Euler–Rayleigh sums for a confined well in four dimensions

(a) A particle in four dimensions is kept in r < 1, with ψ = 0 at r = 1. It has H = p² − λv, with ħ = 1 and v = 1/r − r. Enclose the coupling λ₁ above which it has a negative level. Also bound the next such coupling λ₂ with the same symmetry.
(b) Enclose the coupling λ₁ above which it has a negative level with angular momentum ℓ = 1. The rest is as in (a).

Bounds are rounded outwards (lower ones down, upper ones up). Gaps and percentages come from the rounded numbers as printed.

(a) The lowest state f is radial. Here ∇²f = f″ + 3f′/r, with weight r³. The wall sets f(1) = 0. The regular solution of −∇²f = λvf is Σ(−λ)ᵏfₖ, with f₀ = 1, and each rⁿ in vfₖ puts rⁿ⁺²/((n + 2)(n + 4)) into fₖ₊₁. With cₖ = fₖ(1), Σ(−λ)ᵏcₖ is entire of order ½ and equals Π(1 − λ/λⱼ). Newton's identities give sₖ = Σλⱼ⁻ᵏ, and sₖ^(−1/k) < λ₁ < sₖ₋₁/sₖ.

Order 1:
  f₁ = r/3 − r³/15
  c₁ = 1/3 − 1/15 = 4/15
  s₁ = c₁ = 4/15
so λ₁ ≥ 3.75.

Order 2:
  f₂ = r²/24 − r⁴/60 + r⁶/720
  c₂ = 1/24 − 1/60 + 1/720 = 19/720
  s₂ = c₁s₁ − 2c₂ = 16/225 − 19/360 = 11/600
so λ₁ ≥ 7.38 and λ₁ ≤ 14.55.

Order 3:
  f₃ = r³/360 − r⁵/600 + 13r⁷/45360 − r⁹/71280
  c₃ = 1/360 − 1/600 + 13/45360 − 1/71280 = 863/623700
  s₃ = c₁s₂ − c₂s₁ + 3c₃ = 11/2250 − 19/2700 + 863/207900 = 347/173250
so λ₁ ≥ 7.93 and λ₁ ≤ 9.16.

Order 4:
  f₄ = r⁴/8640 − r⁶/10800 + 443r⁸/18144000 − r¹⁰/399168 + r¹²/11975040
  c₄ = 1/8640 − 1/10800 + 443/18144000 − 1/399168 + 1/11975040 = 27029/598752000
  s₄ = c₁s₃ − c₂s₂ + c₃s₁ − 4c₄ = 694/1299375 − 209/432000 + 863/2338875 − 27029/149688000 = 119111/498960000
so λ₁ ≥ 8.045 and λ₁ ≤ 8.391.

So 8.045 ≤ λ₁ ≤ 8.391, a gap of 4.3% of λ₁ itself. Numerically (uncertified) λ₁ ≈ 8.0837. On the same scale the lower bounds 3.750, 7.380, 7.930 and 8.045 miss it by 54%, 8.7%, 1.9% and 0.48%, and the upper bounds 14.550, 9.160 and 8.391 by 80%, 13% and 3.8%.

Removing the first term from s₂, which works best, gives λ₂ ≥ (11/600 − 1/8.391²)^(−1/2) ≥ 15.5, against about 22.1 (uncertified).

(b) Writing ψ = rYf(r), with Y a spherical harmonic, makes f a radial function in 6 dimensions, with ∇²f = f″ + 5f′/r and weight r⁵. The regular solution of −∇²f = λvf is Σ(−λ)ᵏfₖ, with f₀ = 1, and each rⁿ in vfₖ puts rⁿ⁺²/((n + 2)(n + 6)) into fₖ₊₁.

Order 1:
  f₁ = r/5 − r³/21
  c₁ = 1/5 − 1/21 = 16/105
  s₁ = c₁ = 16/105
so λ₁ ≥ 6.5.

Order 2:
  f₂ = r²/60 − 13r⁴/1680 + r⁶/1260
  c₂ = 1/60 − 13/1680 + 1/1260 = 7/720
  s₂ = c₁s₁ − 2c₂ = 256/11025 − 7/360 = 37/9800
so λ₁ ≥ 16.2 and λ₁ ≤ 40.4.

Order 3:
  f₃ = r³/1260 − 41r⁵/75600 + 43r⁷/388080 − r⁹/147420
  c₃ = 1/1260 − 41/75600 + 43/388080 − 1/147420 = 5042/14189175
  s₃ = c₁s₂ − c₂s₁ + 3c₃ = 74/128625 − 1/675 + 5042/4729725 = 8821/55180125
so λ₁ ≥ 18.42 and λ₁ ≤ 23.62.

So 18.42 ≤ λ₁ ≤ 23.62, a gap of 27% of λ₁ itself. Numerically (uncertified) λ₁ ≈ 19.302. On the same scale the lower bounds 6.50, 16.20 and 18.42 miss it by 66%, 16% and 4.6%, and the upper bounds 40.40 and 23.62 by 109% and 22%.

Removing the first term from s₃, which works best, gives λ₂ ≥ (8821/55180125 − 1/23.62³)^(−1/3) ≥ 22.8, against about 39.9 (uncertified).